Ten quantum particles joined as a tree with six leaves: bounds from springs

Ten distinguishable particles of mass 1, except that number 4 has mass 2, move in the three-dimensional continuum at zero total momentum. They are bonded along 1–2, 1–3, 2–5, 2–7, 2–8, 2–9, 2–10, 3–4, 5–6, and H = Σpᵢ²/2mᵢ + Σ_bonds v(r), with ħ = 1. Bound the ground-state energy E for v = −1/r and v = r⁴.

Bounds are rounded outwards (lower ones down, upper ones up), and the constants in their formulas in the safe direction. Percentages come from the printed numbers.

If the kinetic energy is at least Σap², with each p conjugate to its bond, then E is at least the sum of the lowest levels e(a) of ap² + v. The naive split divides each particle's 1/2m equally among its bonds. Any springs kr²/2 on the bonds give a split that wastes nothing: if their ground state has ⟨r²⟩ = (3/2)D on a bond, then a = kD²/2 and p = Σₗ⟨rₗ·r⟩pₗ/⟨r²⟩ (optimized Hall–Post). In the tables D, a and e are rounded down in turn, and sums count each bond of a row. For k = 1 the normal modes' z = ω² solve (z − 1)³(2z⁶ − 29z⁵ + 143z⁴ − 307z³ + 289z² − 105z + 11) = 0, and are 0.174, 0.473, 1, 1, 1, 1.25, 2.50, 3.04, 7.07, so Σω = ΣD ≈ 11.2.
bonds | naive a | D | a
1–2 | 1/4 + 1/12 = 1/3 | 1.17028 | 0.68477
1–3 | 1/4 + 1/4 = 1/2 | 1.26600 | 0.80137
2–5 | 1/12 + 1/4 = 1/3 | 1.19096 | 0.70919
2–7, 2–8, 2–9, 2–10 | 1/12 + 1/2 = 7/12 | 1.27110 | 0.80784
3–4 | 1/4 + 1/4 = 1/2 | 1.14135 | 0.65133
5–6 | 1/4 + 1/2 = 3/4 | 1.35097 | 0.91255

For v = −1/r, scaling gives e(a) = −0.25/a. The best springs obey k ∝ 1/D^(3/2), solved by iteration (0.1 s) and rounded.
bond | naive e | e at k = 1 | tuned k | D | a | e
1–2 | −0.7500 | −0.3651 | 0.82 | 1.3200 | 0.7143 | −0.3500
1–3 | −0.5000 | −0.3120 | 0.67 | 1.5145 | 0.7683 | −0.3254
2–5 | −0.7500 | −0.3526 | 0.74 | 1.4145 | 0.7402 | −0.3378
2–7 (×4) | −0.4286 | −0.3095 | 0.59 | 1.6461 | 0.7993 | −0.3128
3–4 | −0.5000 | −0.3839 | 1 | 1.1580 | 0.6704 | −0.3730
5–6 | −0.3334 | −0.2740 | 0.44 | 2.0046 | 0.8840 | −0.2829
Summing over bonds gives E ≥ −4.5478 (naive), −2.9256 (k = 1) and −2.9203 (tuned k). Parabolas α + 0.0364 kr²/2 that touch v lie above it, so envelope theory gives Σα + (3/2)Σω ≤ −3.8929 + 13.6034 × √0.0364, and E ≤ −1.2975. A Gaussian with variances sD has ⟨H⟩ ≤ 3.4009/s − 5.8061/√s, so E ≤ −2.4780 at s = 1.37. Write it as exp(−ρ²/4s). Any function of this hyperradius ρ sees at most −0.50384∇² − 29.322/ρ in 27 dimensions, the operator that reproduces those terms, so E ≤ −2.5243. On a tree, a product of two-body ground states has no cross terms, so E ≤ 8 e(1) + e(3/4) ≤ −2.3333.
Thus −2.9203 ≤ E ≤ −2.5243. Relative to the best upper bound, the three splits fall short by 80%, 16% and 16%, and the envelope misses by 49%. Tuning the springs closes 1% of the gap left at k = 1.

For v = r⁴, scaling gives e(a) ≥ 3.79967 a^(2/3). The best springs obey k ∝ D, solved by iteration (0.1 s) and rounded.
bond | naive e | e at k = 1 | tuned k | D | a | e
1–2 | 1.826 | 2.95195 | 0.9 | 1.22695 | 0.67743 | 2.93081
1–3 | 2.393 | 3.27819 | 0.96 | 1.29824 | 0.80900 | 3.29896
2–5 | 1.826 | 3.02172 | 0.92 | 1.23685 | 0.70370 | 3.00610
2–7 (×4) | 2.652 | 3.29581 | 0.96 | 1.29854 | 0.80937 | 3.29997
3–4 | 2.393 | 2.85504 | 0.89 | 1.20643 | 0.64768 | 2.84437
5–6 | 3.136 | 3.57478 | 1 | 1.35402 | 0.91668 | 3.58556
Summing over bonds gives E ≥ 22.182 (naive), 28.86492 (k = 1) and 28.86568 (tuned k). Parabolas α + 4.04 kr²/2 that touch v lie below it, so envelope theory gives Σα + (3/2)Σω ≥ −8.219 + 16.353 × √4.04, and E ≥ 24.650. A Gaussian with variances sD has ⟨H⟩ ≤ 4.0885/s + 221.32 s², so E ≤ 29.230 at s = 0.21. Functions of its hyperradius see at most −0.60571∇² + 0.28266 ρ⁴ in 27 dimensions, so E ≤ 29.163. On a tree, a product of two-body ground states has no cross terms, so E ≤ 8 e(1) + e(3/4) ≤ 33.535, as e(1) ≤ 3.79968.
Thus 28.86568 ≤ E ≤ 29.163. Relative to the best upper bound, the three splits fall short by 24%, 1.0% and 1.0%, and the envelope misses by 15%. Tuning the springs closes under 1% of the gap left at k = 1.